Bounds on the spin states of a ligand-centred triangle of ions of spin 1, 1/2 and 1/2

The cluster has six orbitals and eight electrons, with model parameters in eV:
- ion A: orbitals d₁ and d₂ at ε = −8; U = 6, J = 1
- ions B and C: orbital d₁ at ε = −4; U = 6
- ligand L: orbitals x and y at ε = 0; no interaction
Each atom has Σ εᵢnᵢ + U Σ nᵢ↑nᵢ↓, plus Kanamori's (U − 5J/2)nᵢnⱼ − 2J Sᵢ·Sⱼ + J(c†ᵢ↑c†ᵢ↓cⱼ↓cⱼ↑ + h.c.) for each pair of its orbitals. The hopping −t Σσ (c†ᵢσ cⱼσ + h.c.) has t = 1.2 for A(d₁)–L(x); t = −0.6 for B(d₁)–L(x) and C(d₁)–L(x); t = 1.04 for B(d₁)–L(y); t = −1.04 for C(d₁)–L(y).

E(S) is this finite model's lowest energy with total spin S, measured from −21 eV, the rounded minimum without hopping. Which spin is lowest, and how much of the Hilbert space does a proof need?

Bounds are rounded outwards (lower ones down, upper ones up, after a tiny safety margin that can shift even round values). Unless stated otherwise, differences and percentages come from the printed numbers.

Write n(s) for an atom with n electrons and spin s. The atomic multiplets used below are
- A: 1(1/2) at −8; 2(1) at −13; 2(0) at −11; 3(1/2) at −11
- B and C: 0(0) at 0; 1(1/2) at −4; 2(0) at −2
- L: 0 for any filling

Sort the states of spin S into classes by the multiplet on each atom, merging classes that differ by a symmetry of the bond pattern. If a state's parts have lengths xₖ, then ⟨H⟩ ≥ Σ fₖxₖ² − 2Σ τₖₗxₖxₗ, where fₖ is class k's atomic energy and τₖₗ, for l < k, is the norm of the hopping between two classes. So this comparison matrix's lowest eigenvalue bounds E(S) from below. H also conserves the parity of the electron count in each of {A(d₁), B(d₁), C(d₁), L(x), L(y)} and A(d₂), so each parity sector can have its own matrix, and E(S) is at least the least of their bounds. Numerically a lowest state lies in (odd, odd) for S = 0, 1 and 2. There the matrix has 15 classes for S = 0, 16 classes for S = 1 and five classes for S = 2.

class | A B C L | f | τ to earlier rows, S = 0 | τ to earlier rows, S = 1 | τ to earlier rows, S = 2 | x² at the bound, S = 1 | true weight
1 | 2(1) 1(1/2) 1(1/2) 4(0) | 0 | – | – | – | 0.230 | 0.486
2 | 2(0) 1(1/2) 1(1/2) 4(0) | 2 | – | – | no such state | 0.020 | <10⁻⁵
3 | 2(1) 2(0) 1(1/2) 3(1/2) | 2 | 1.70 to 1 | 1.70 to 1 | 1.70 to 1 | 0.286 | 0.264
4 | 3(1/2) 1(1/2) 1(1/2) 3(1/2) | 2 | 1.20 to 1, 1.20 to 2 | 1.20 to 1, 1.20 to 2 | 1.20 to 1 | 0.151 | 0.121
5 | 2(0) 2(0) 1(1/2) 3(1/2) | 4 | 1.70 to 2 | 1.70 to 2 | no such state | 0.018 | 0.0001
6 | 2(1) 2(0) 2(0) 2(0) | 4 | no such state | 2.08 to 3 | no such state | 0.040 | 0.039
7 | 2(1) 2(0) 2(0) 2(1) | 4 | 1.70 to 3 | 1.70 to 3 | 1.70 to 3 | 0.029 | <10⁻⁵
8 | 3(1/2) 2(0) 1(1/2) 2(0) | 4 | 1.47 to 3, 1.97 to 4, 0.849 to 5 | 1.47 to 3, 1.97 to 4, 0.849 to 5 | no such state | 0.088 | 0.022
9 | 3(1/2) 2(0) 1(1/2) 2(1) | 4 | 0.600 to 3, 1.34 to 4, 1.04 to 5 | 1.20 to 3, 1.47 to 4, 1.04 to 5 | 1.20 to 3, 1.47 to 4 | 0.067 | 0.045
10 | 2(0) 2(0) 2(0) 2(0) | 6 | 2.08 to 5 | no such state | no such state | – | –
11 | 2(0) 2(0) 2(0) 2(1) | 6 | no such state | 1.70 to 5 | no such state | 0.002 | <10⁻⁵
12 | 2(1) 2(0) 0(0) 4(0) | 6 | no such state | 1.70 to 3 | no such state | 0.013 | 0.006
13 | 3(1/2) 1(1/2) 0(0) 4(0) | 6 | 1.90 to 4 | 1.90 to 4 | no such state | 0.009 | 0.003
14 | 3(1/2) 2(0) 2(0) 1(1/2) | 6 | 1.47 to 7, 1.59 to 8, 1.80 to 9, 1.20 to 10 | 1.20 to 6, 1.20 to 7, 1.59 to 8, 1.80 to 9, 0.849 to 11 | no such state | 0.026 | 0.010
15 | 1(1/2) 2(0) 1(1/2) 4(0) | 7 | 1.47 to 3, 0.849 to 5 | 1.47 to 3, 0.849 to 5 | no such state | 0.010 | 0.0005
16 | 2(0) 2(0) 0(0) 4(0) | 8 | 1.70 to 5 | no such state | no such state | – | –
17 | 3(1/2) 2(0) 0(0) 3(1/2) | 8 | 1.20 to 8, 1.47 to 9, 1.20 to 13, 1.20 to 16 | 1.20 to 8, 1.47 to 9, 1.20 to 12, 1.20 to 13 | no such state | 0.008 | 0.003
18 | 1(1/2) 2(0) 2(0) 3(1/2) | 9 | 1.47 to 7, 1.20 to 10, 1.47 to 15 | 1.20 to 6, 1.20 to 7, 0.849 to 11, 1.47 to 15 | no such state | 0.003 | 0.00003

With their entries unrounded, the matrices' lowest eigenvalues are at least −2.403, −2.866 and −1.616. Next, keep all states below a cut in f. Alone they give an upper bound. Keeping their coupling to the rest, whose own block is replaced by floors from its comparison matrix, gives a lower bound. For S = 1 the cuts keep 2, 24, 57 and 99 of 105 states. The last row is a verified diagonalization, and the others took 0.4 s in all.

method | E(0) | E(1) | E(2)
classes by charge alone | ≥ −2.733 | ≥ −2.719 | ≥ −1.635
classes by multiplet | ≥ −2.801 | ≥ −3.146 | ≥ −1.635
classes by multiplet and parity | ≥ −2.403 | ≥ −2.866 | ≥ −1.616
cut at 1 eV | [−2.403, 0.001] | [−2.866, 0.001] | [−1.616, 0.001]
cut at 3 eV | [−2.403, −1.307] | [−2.439, −1.307] | [−1.557, −1.307]
cut at 6 eV | [−1.794, −1.662] | [−1.808, −1.664] | [−1.557, −1.556]
cut at 10 eV | [−1.787, −1.786] | [−1.803, −1.802] | [−1.557, −1.556]
all states | [−1.7869, −1.7868] | [−1.8022, −1.8021] | [−1.5562, −1.5561]

For S = 1 the multiplet bound in the sector shown misses the last row's upper end by 1.0639 eV, or 59% of |E(1)|, which measures the gain from hopping. Making the true state's couplings between classes all negative accounts for <0.1% of the unrounded slack; that part is interference around loops of classes. Finer classes needn't help: for S = 0 and 1, splitting the charge classes by multiplet lowers the bound. The ground state is a triplet, and the singlet is 15.2 to 15.4 meV higher. Given its upper bound, the rows down to the cut at 6 eV already exclude the other spins shown.

With every hopping scaled, the bound by multiplet and parity and a numerical eigenvector give these brackets.

factor | E(0) | E(1) | E(2) | width/|E(1)|
0.25 | [−0.1382, −0.1326] | [−0.145, −0.132] | [−0.13168, −0.13082] | 9.8%
0.5 | [−0.583, −0.506] | [−0.670, −0.507] | [−0.4917, −0.4822] | 32%
1.5 | [−4.914, −3.505] | [−5.610, −3.548] | [−2.975, −2.842] | 58%
2 | [−8.028, −6.124] | [−8.491, −5.509] | [−4.421, −4.211] | 54%